Binary alloy on the ABC-stacked triangular lattice, with V₁, V₂ and V₃

The infinite ABC-stacked triangular lattice consists of the integer points (x, y, z) with x − y ≡ z mod 3, with metric R² = x² + xy + y² + 4z². Each site has an occupation n = 0 or 1, and H = Σ V nᵢnⱼ, counting each pair once, with couplings labelled by symmetry class. A solute atom has n = 1, and a host atom n = 0.

class | R² | example | pairs per site
1 | 3 | (0,0,0) to (1,1,0) | 3
2 | 5 | (0,0,0) to (1,0,1) | 3
3 | 8 | (0,0,0) to (0,2,1) | 3

Bound the least energy per site E₀ at each concentration θ from 0 to 1/2, for (V₁, V₂, V₃) = (5, 3, 1), (10, 3, 3), (10, 1, −2), (5, −4, −4), (3, 2, 1) and (10, −5, 3).

With spatial averages θ = ⟨n⟩ and P = ⟨nᵢnⱼ⟩, the energy per site is E = 3V₁P₁ + 3V₂P₂ + 3V₃P₃. An inequality that holds in every state of a small cluster can be averaged over all the cluster's symmetry images. That makes it a linear constraint on these moments in any configuration, periodic or not. Below, a, b, c, … are the values on a cluster's sites, in order, and brackets give the classes of their pairs. Coexisting domains of two structures attain the chord between their points (θ, E). Kanamori's method proves a chord to be E₀ by writing E minus the chord as a sum of nonnegative terms.

For (5, 3, 1), E = 15P₁ + 9P₂ + 3P₃. A search of periodic cells suggests these structures, with moments (θ, P₁, P₂, P₃):
I: the pure host; (0, 0, 0, 0); E = 0
II: solute atoms only where 2x + z ≡ 0 mod 6 (6-site cell, space group C2/m); (1/6, 0, 0, 0); E = 0
III: solute atoms only where y + 2z ≡ 0 mod 4 (4-site cell, space group C2/m); (1/4, 0, 0, 1/6); E = 1/2
IV: solute atoms only where y ≡ 0 mod 3 (3-site cell, space group C2/m); (1/3, 0, 1/9, 1/9); E = 4/3
V: solute atoms only where y + 2z ≡ 0, 1 mod 4 (4-site cell, space group C2/c); (1/2, 1/6, 1/6, 1/3); E = 5

Chord I–II is exact, as E = 15P₁ + 9P₂ + 3P₃ ≥ 0.
On the octahedron a (0,0,0), b (1,1,0), c (−1,2,0), d (1,0,1), e (−1,1,1), f (0,2,1) [ab, ac, bc, de, df, ef in class 1; ad, ae, bd, bf, ce, cf in 2; af, be, cd in 3], the integer N = a+b+c+d+e+f has ⟨N⟩ = 6θ and ⟨N²⟩ = 6θ + 12P₁ + 12P₂ + 6P₃, so (N−1)(N−2) ≥ 0 gives L₁ = 1 − 6θ + 6P₁ + 6P₂ + 3P₃ ≥ 0.
Chord II–III is exact, as E − (6θ − 1) = L₁ + 9P₁ + 3P₂ ≥ 0.
On the tetrahedron a (2,−1,0), b (0,0,0), c (1,1,0), d (1,0,1) [ab, ac, bc in 1; ad, bd, cd in 2], N = a+b+c+d has ⟨N⟩ = 4θ and ⟨N²⟩ = 4θ + 6P₁ + 6P₂, so (N−1)(N−2) ≥ 0 gives L₂ = 1 − 4θ + 3P₁ + 3P₂ ≥ 0.
Chord III–IV is exact, as E − (10θ − 2) = L₁ + L₂ + 6P₁ ≥ 0.
On (2,−1,0), (0,0,0), (1,1,0) [all pairs in class 1], (a+b+c−1)(a+b+c−2) ≥ 0 gives L₃ = 1 − 3θ + 3P₁ ≥ 0.
On the sites of L₁, N = a+b+c+d+e+f has ⟨N⟩ = 6θ and ⟨N²⟩ = 6θ + 12P₁ + 12P₂ + 6P₃, so (N−2)(N−3) ≥ 0 gives L₄ = 1 − 4θ + 2P₁ + 2P₂ + P₃ ≥ 0.
Chord IV–V is exact, as E − (22θ − 6) = L₂ + 2L₃ + 3L₄ ≥ 0.

The formation energies E − 27θ are −9/2 (II), −25/4 (III), −23/3 (IV) and −17/2 (V). A linear program at fixed θ also bounds E₀, starting from the range that the one-site moment leaves each term alone (Fréchet's inequalities). The table gives its bound at the θ of II, III, IV and V as larger clusters are admitted, and the worst gap there, relative to the 7/4 by which V beats a random arrangement with the same θ, which has E = 27/4.

θ | 1/6 | 1/4 | 1/3 | 1/2 | gap
each term alone (Fréchet) | 0 | 0 | 0 | 0 | 286%
plus L on ≤ 3 sites | 0 | 0 | 0 | 5/2 | 143%
plus L on ≤ 4 sites | 0 | 0 | 1 | 4 | 57%
plus L on ≤ 6 sites | 0 | 1/2 | 4/3 | 5 | 0

For (10, 3, 3), E = 30P₁ + 9P₂ + 9P₃. The candidates are:
I: θ = 0, E = 0
II: θ = 1/6, E = 0
VI: solute atoms only at (0,0,0), with periods (1,0,1), (3,−2,−1), (1,2,−1) (4-site cell, space group C2/m); (1/4, 0, 1/12, 0); E = 3/4
IV: θ = 1/3, E = 2
VII: solute atoms only where x + z ≡ 0 mod 2 (2-site cell, space group C2/m); (1/2, 1/6, 1/3, 0); E = 8

Chord I–II is exact, as E = 30P₁ + 9P₂ + 9P₃ ≥ 0.
Chord II–VI is exact, as E − (9θ − 3/2) = (3/2)L₁ + 21P₁ + (9/2)P₃ ≥ 0.
On the sites of L₂, N = a+b+c−d has ⟨N⟩ = 2θ and ⟨N²⟩ = 4θ + 6P₁ − 6P₂, so N(N−1) ≥ 0 gives L₅ = θ + 3P₁ − 3P₂ ≥ 0.
Chord VI–IV is exact, as E − (15θ − 3) = 3L₁ + 3L₅ + 3P₁ ≥ 0.
Chord IV–VII is exact, as E − (36θ − 10) = L₃ + 9L₄ + 3L₅ ≥ 0.
The formation energies E − 48θ are −8 (II), −45/4 (VI), −14 (IV) and −16 (VII). At θ = 1/2 the linear program's bound, with Fréchet's inequalities always kept, drops from 8 to 31/4 without L₃ and 13/2 without L₄. No other single L matters there.

For (10, 1, −2), E = 30P₁ + 3P₂ − 6P₃. The candidates are:
I: θ = 0, E = 0
VIII: solute atoms only at (0,0,0), with periods (2,0,−1), (2,−2,1), (0,2,1) (4-site cell, space group R-3m); (1/4, 0, 0, 1/4); E = −3/2
IV: θ = 1/3, E = −1/3
IX: solute atoms only where y ≡ 0 mod 2 (2-site cell, space group P2/m); (1/2, 1/6, 1/6, 1/2); E = 5/2

On a (0,0,0), b (1,1,0), c (−1,2,0), d (1,0,1), e (0,2,1) [ab, ac, bc, de in 1; ad, bd, be, ce in 2; ae, cd in 3], N = a+b+c−d−e has ⟨N⟩ = θ and ⟨N²⟩ = 5θ + 8P₁ − 8P₂ − 4P₃, so N(N−1) ≥ 0 gives L₆ = θ + 2P₁ − 2P₂ − P₃ ≥ 0.
Chord I–VIII is exact, as E + 6θ = 6L₆ + 18P₁ + 15P₂ ≥ 0.
Chord VIII–IV is exact, as E − (14θ − 5) = 5L₂ + 6L₆ + 3P₁ ≥ 0.
Chord IV–IX is exact, as E − (17θ − 6) = 5L₂ + L₃ + 6L₆ ≥ 0.
The formation energies E − 27θ are −33/4 (VIII), −28/3 (IV) and −11 (IX). At θ = 1/2 the linear program's bound drops from 5/2 to 9/4 without L₂ and 19/8 without L₃. No other single L matters there.

For (5, −4, −4), E = 15P₁ − 12P₂ − 12P₃. The candidates are:
I: θ = 0, E = 0
VIII: θ = 1/4, E = −3
IX: θ = 1/2, E = −11/2

On (0,0,0), (0,2,1) [in class 3], L₇ = ⟨b(1−a)⟩ = θ − P₃ ≥ 0.
Chord I–VIII is exact, as E + 12θ = 6L₆ + 6L₇ + 3P₁ ≥ 0.
Chord VIII–IX is exact, as E − (−10θ − 1/2) = (1/2)L₂ + (27/4)L₆ + (21/4)L₇ ≥ 0.
The formation energies E + 9θ are −3/4 (VIII) and −1 (IX). At θ = 1/2 the linear program's bound drops from −11/2 to −15/2 without L₆. No other single L matters there.

For (3, 2, 1), E = 9P₁ + 6P₂ + 3P₃. The candidates are:
I: θ = 0, E = 0
II: θ = 1/6, E = 0
IV: θ = 1/3, E = 1
VII: θ = 1/2, E = 7/2

Chord I–II is exact, as E = 9P₁ + 6P₂ + 3P₃ ≥ 0.
Chord II–IV is exact, as E − (6θ − 1) = L₁ + 3P₁ ≥ 0.
Chord IV–VII is exact, as E − (15θ − 4) = L₃ + 3L₄ ≥ 0.
The formation energies E − 18θ are −3 (II), −5 (IV) and −11/2 (VII).

For (10, −5, 3), E = 30P₁ − 15P₂ + 9P₃. The candidates are:
I: θ = 0, E = 0
VI: θ = 1/4, E = −5/4
VII: θ = 1/2, E = 0

Chord I–VI is exact, as E + 5θ = 5L₅ + 15P₁ + 9P₃ ≥ 0.
On a (2,−1,0), b (0,0,0), c (3,0,0), d (1,1,0), e (−1,2,0), f (2,2,0), g (0,3,0), k (1,0,1), l (2,1,1), m (0,2,1), add these lines, whose means follow the arrows:
  −(a + b + c + e + f + g + k + l + m) − 2d → −11θ
  ab + ac + ad + bd + be + cd + cf + de + df + dg + eg + fg + kl + km + lm → 15P₁
  al + bm + ck + ek + fm + gl → 6P₃
Over 2¹⁰ states the least sum is −3, so L₈ = 3 − 11θ + 15P₁ + 6P₃ ≥ 0.
On a (2,−1,0), b (0,0,0), c (−2,1,0), d (1,1,0), e (−1,2,0), f (0,3,0), g (0,−1,1), k (1,0,1), l (−1,1,1), m (2,1,1), o (0,2,1), p (−2,3,1), add:
  ab + ad + bc + bd + be + ce + de + df + ef + gk + gl + kl + km + ko + lo + lp + mo + op → 18P₁
  −(ak + bg + bk + bl + cl + dk + dm + do + el + eo + ep + fo) → −12P₂
  bo + dl + ek → 3P₃
Over 2¹² states the least sum is −1, so L₉ = 1 + 18P₁ − 12P₂ + 3P₃ ≥ 0.
On a (2,−1,0), b (0,0,0), c (3,0,0), d (1,1,0), e (−1,2,0), f (2,2,0), g (0,3,0), k (2,−2,1), l (0,−1,1), m (3,−1,1), o (1,0,1), p (−1,1,1), r (2,1,1), s (0,2,1), add:
  −(a + b + c + e + f + g + k + l + m + p + r + s) − 2(d + o) → −16θ
  ab + ac + ad + bd + be + cd + cf + de + df + dg + eg + fg + kl + km + ko + lo + lp + mo + mr + op + or + os + ps + rs → 24P₁
  cm + ep → 2P₂
  al + ar + bk + bs + co + dm + dp + eo + fs + gr → 10P₃
Over 2¹⁴ states the least sum is −4, so L₁₀ = 2 − 8θ + 12P₁ + P₂ + 5P₃ ≥ 0.
Chord VI–VII is not proved: E − (5θ − 295/114) = (5/19)L₈ + (145/114)L₉ + (5/19)L₁₀ + (87/38)P₃ ≥ 0 falls 5/57 short, at moments (37/114, 13/342, 8/57, 0) for which no structure was found.
The formation energies E − 24θ are −29/4 (VI) and −12 (VII).

The searches whose results were kept took 0.6 s.